The best order of 7 unequal line charges in a linear harmonic trap

7 classical particles move on the x axis: 3 of kind A (charge q = 1, trap energy 0.5x² + 0.1x), 3 of kind B (charge q = 2, trap energy x² − 0.4x) and 1 of kind C (charge q = 3, trap energy 1.5x²). A pair at distance r adds −qq′ ln r. Find the order in the ground state, and enclose its energy E₀.

Bounds, including the cost of other orders, are rounded outwards (lower ones down, upper ones up), and the closest rival's energy down and its slack up. Percentages come from the printed bounds.

In a fixed order each pair energy is convex in x′ − x, so it lies above its tangent at trial positions, a constant force qq′/r. The particles then decouple. With G the net force on one from the others and the linear term, minimizing kx²/2 − Gx, where k = q, gives E ≥ E_trial − Σ (kx − G)²/(2k) for that whole order. Take AAACBBB at −3.85, −2.94, −2.14, −0.85, 0.71, 2.01, 3.47. For each later particle, a row gives the distance, the pair energy and the force on that particle.
A₁ | 0.91, 0.09431, 1.0989 | 1.71, −0.53649, 0.5848 | 3, −3.29584, 1 | 4.56, −3.03465, 0.4386 | 5.86, −3.5363, 0.3413 | 7.32, −3.98122, 0.2732
A₂ | 0.8, 0.22314, 1.25 | 2.09, −2.21149, 1.4354 | 3.65, −2.58945, 0.5479 | 4.95, −3.19878, 0.404 | 6.41, −3.71572, 0.312
A₃ | 1.29, −0.76393, 2.3256 | 2.85, −2.09464, 0.7018 | 4.15, −2.84622, 0.4819 | 5.61, −3.4491, 0.3565
C₄ | 1.56, −2.66811, 3.8462 | 2.86, −6.30493, 2.0979 | 4.32, −8.77953, 1.3889
B₅ | 1.3, −1.04946, 3.0769 | 2.76, −4.06092, 1.4493
B₆ | 1.46, −1.51375, 2.7397
particle | G | kx | slack
A₁ | −3.8368 | −3.85 | 8.7×10⁻⁵
A₂ | −2.9504 | −2.94 | 5.4×10⁻⁵
A₃ | −2.131 | −2.14 | 4.1×10⁻⁵
C₄ | −2.572 | −2.55 | 8.1×10⁻⁵
B₅ | 1.4083 | 1.42 | 3.4×10⁻⁵
B₆ | 4.0623 | 4.02 | 0.00045
B₇ | 6.9196 | 6.94 | 0.00010
The rows' pair energies sum to −14.29019 − 11.4923 − 9.15389 − 17.75257 − 5.11038 − 1.51375, and the trap adds 28.32270. The minimum for AAACBBB is therefore in [−30.9913, −30.9903].

trial for AAACBBB | lower | upper | gap/(Σ_pairs qq′)
equal spacing 1.2 from −4.1, matched to the equilibrium | −33.9 | −29.6 | 7.2%
equilibrium rounded to 0.1 | −31.07 | −30.96 | 0.18%
equilibrium rounded to 0.01 | −30.99122 | −30.99036 | 0.0014%
equilibrium rounded to 0.001 | −30.9905599 | −30.9905545 | 9.0×10⁻⁶%
Here Σ_pairs qq′ = 60.

The closest rival, AACABBB, taken at −3.8, −2.9, −1.5, −0.3, 0.7, 2, 3.5, has the unbalanced forces −0.064, 0.107, −0.194, −0.026, 0.222, 0.147, −0.192, so it can't go below its energy less its slack, −30.736 − 0.042 = −30.778. Certifying all 140 orders at their equilibria, in interval arithmetic, took 0.2 s. The table has the lowest 14 and the highest two.
rank | order | spacings | E, at least
1 | AAACBBB | 0.91, 0.80, 1.29, 1.56, 1.31, 1.45 | −30.9905559
2 | AACABBB | 0.93, 1.37, 1.22, 1.03, 1.29, 1.45 | −30.746
3 | ACAABBB | 1.55, 1.22, 0.71, 1.00, 1.29, 1.45 | −30.380
4 | AACBABB | 0.94, 1.38, 1.55, 0.93, 1.04, 1.45 | −30.349
5 | AAABCBB | 0.90, 0.79, 1.06, 1.47, 1.60, 1.47 | −30.269
6 | ACABABB | 1.56, 1.24, 1.02, 0.92, 1.03, 1.44 | −30.009
7 | AACBBAB | 0.94, 1.38, 1.57, 1.25, 0.97, 1.17 | −29.993
8 | AABACBB | 0.92, 1.13, 0.95, 1.21, 1.60, 1.47 | −29.85
9 | CAAABBB | 1.28, 0.71, 0.69, 0.99, 1.28, 1.45 | −29.84
10 | AABCABB | 0.93, 1.14, 1.49, 1.20, 1.06, 1.45 | −29.70
11 | AACBBBA | 0.94, 1.38, 1.57, 1.27, 1.32, 1.15 | −29.67
12 | ACABBAB | 1.56, 1.25, 1.03, 1.24, 0.97, 1.17 | −29.66
13 | ACBAABB | 1.56, 1.58, 0.90, 0.69, 1.02, 1.44 | −29.59
14 | CAABABB | 1.28, 0.72, 0.99, 0.92, 1.03, 1.44 | −29.48
139 | BBBCAAA | 1.43, 1.26, 1.43, 1.20, 0.77, 0.88 | −24.58
140 | BBBAAAC | 1.41, 1.23, 0.87, 0.66, 0.69, 1.30 | −24.57
The first equilibrium's energy is at most −30.9905558. So −30.9905559 ≤ E₀ ≤ −30.9905558, and the ground state is AAACBBB. Any other order costs at least 0.24 more, about 0.40% of Σ_pairs qq′.